Which solvable potential comes closest to a sum of two powers?

In the continuum in three dimensions, H = −∇² + V(r) (ħ = 1, mass ½), with V(r) = r² + r^(3/2). With n radial nodes, bound the levels (n = 1, ℓ = 2), (n = 2, ℓ = 1), (n = 0, ℓ = 6) and (n = 2, ℓ = 3) by pointwise comparison with solvable potentials. Errors, in brackets, are relative to the kinetic energy.

Bounds are rounded outwards (lower ones down, upper ones up). Errors and the gap come from the printed numbers.

Let U be V plus the centrifugal term. If U − W ≥ c everywhere, min–max puts each level above c plus W's level, and U − W ≤ c puts it below. Each c is proved in interval arithmetic, for rounded parameters. Only some of the forms tried are listed. On each side the last is the best, leaving aside any that barely improves on a simpler one. Errors are measured from the middle of the node count's interval.

For n = 1, ℓ = 2, U = r² + r^(3/2) + 6/r², and a validated node count gives 14.1712 < E < 14.1713, with a kinetic energy near 6.72.
- The pseudoharmonic form, W = s(s − 1)/r² + b²r², has the level b(4n + 2s + 1). With s = 2.44 and b = 1: W = 3.5136/r² + r² and U − W ≥ 2.924, tightest at r ≈ 1.4. Adding 1·9.88 ≈ 9.880 gives E ≥ 12.80 (20%).
- The Pöschl–Teller form, W = α²s(s − 1)/sinh²(αr) − α²b(b + 1) sech²(αr), has the level −α²(b − s − 2n)² if b > s + 2n. With α = 0.11, s = 2.97 and b = 105: W = 0.07079589/sinh²(0.11r) − 134.673 sech²(0.11r) and U − W ≥ 135.2287, tightest at r ≈ 1.0 and 2.6. Adding −(0.11·100.03)² ≈ −121.0726 gives E ≥ 14.156 (0.23%).
- Oscillator, with s = 3 and b = 1.23: W = 6/r² + 1.5129r² and U − W ≤ 0.782, tightest at r ≈ 2.1. Adding 1.23·11 ≈ 13.530 gives E ≤ 14.32 (2.2%).
- From above, the search found no gain from moving s away from 3 in the oscillator form.
The gap is 2.4%. This is how far the two best curves lie from U:
r | 0.67 | 1 | 2.2 | 2.7 | 3.2
probability inside r | 2% | 14% | 50% | 83% | 98%
Pöschl–Teller, below | 0.068 | 0.0005 | 0.013 | 0.0003 | 0.047
oscillator, above | 0.464 | 0.295 | 0.001 | 0.084 | 0.310

For n = 2, ℓ = 1, U = r² + r^(3/2) + 2/r², and a validated node count gives 16.5599 < E < 16.5600, with a kinetic energy near 7.86.
- Pseudoharmonic, with s = 1.64 and b = 1: W = 1.0496/r² + r² and U − W ≥ 1.936, tightest at r ≈ 1.1. Adding 1·12.28 ≈ 12.280 gives E ≥ 14.21 (30%).
- Pöschl–Teller, with α = 0.12, s = 1.98 and b = 89.2: W = 0.02794176/sinh²(0.12r) − 115.860096 sech²(0.12r) and U − W ≥ 116.2445, tightest at r ≈ 2.7. Adding −(0.12·83.22)² ≈ −99.7282 gives E ≥ 16.516 (0.56%).
- Oscillator, with s = 2 and b = 1.22: W = 2/r² + 1.4884r² and U − W ≤ 0.906, tightest at r ≈ 2.4. Adding 1.22·13 ≈ 15.860 gives E ≤ 16.77 (2.7%).

For n = 0, ℓ = 6, U = r² + r^(3/2) + 42/r², and a validated node count gives 19.15294 < E < 19.15295, with a kinetic energy near 9.09.
- Pseudoharmonic, with s = 5.81 and b = 1: W = 27.9461/r² + r² and U − W ≥ 6.144, tightest at r ≈ 2.3. Adding 1·12.62 ≈ 12.620 gives E ≥ 18.76 (4.3%).
- Pöschl–Teller, with α = 0.08, s = 6.94 and b = 193: W = 0.26383104/sinh²(0.08r) − 239.6288 sech²(0.08r) and U − W ≥ 240.70744, tightest at r ≈ 2.1 and 2.8. Adding −(0.08·186.06)² ≈ −221.55727 gives E ≥ 19.1501 (0.031%).
- Oscillator, with s = 7 and b = 1.21: W = 42/r² + 1.4641r² and U − W ≤ 1.0551, tightest at r ≈ 2.6. Adding 1.21·15 ≈ 18.1500 gives E ≤ 19.206 (0.58%).
- The trigonometric Rosen–Morse form, W = s(s − 1)α²/sin²(αr) − bα cot(αr), has the level −b²/(2n + 2s)² + α²(n + s)² inside a wall at π/α. With α = 0.47, s = 8.88 and b = 35.1: W = 15.45734496/sin²(0.47r) − 16.497 cot(0.47r) and U − W ≤ 5.6765, tightest at r ≈ 2.0 and 2.9. Adding 4.1736² − (35.1/17.76)² ≈ 13.5130 gives E ≤ 19.190 (0.41%).

For n = 2, ℓ = 3, U = r² + r^(3/2) + 12/r², and a validated node count gives 21.4161 < E < 21.4162, with a kinetic energy near 10.2.
- Pseudoharmonic, with s = 3.29 and b = 1: W = 7.5341/r² + r² and U − W ≥ 3.75, tightest at r ≈ 1.7. Adding 1·15.58 ≈ 15.58 gives E ≥ 19.3 (21%).
- Pöschl–Teller, with α = 0.087, s = 3.96 and b = 165: W = 0.0887207904/sinh²(0.087r) − 207.31491 sech²(0.087r) and U − W ≥ 208.0489, tightest at r ≈ 1.2. Adding −(0.087·157.04)² ≈ −186.6634 gives E ≥ 21.385 (0.31%).
- Trigonometric Rosen–Morse, with α = 0.55, s = 5.39 and b = 21.7: W = 7.15778525/sin²(0.55r) − 11.935 cot(0.55r) and U − W ≤ 7.432, tightest at r ≈ 1.2 and 3.2. Adding 4.0645² − (21.7/14.78)² ≈ 14.365 gives E ≤ 21.80 (3.8%).
- Oscillator, with s = 4 and b = 1.21: W = 12/r² + 1.4641r² and U − W ≤ 1.056, tightest at r ≈ 2.6. Adding 1.21·17 ≈ 20.570 gives E ≤ 21.63 (2.1%).

By these comparisons, the step from (n = 1, ℓ = 2) up to (n = 2, ℓ = 1) is between 2.19 and 2.62, which proves their order.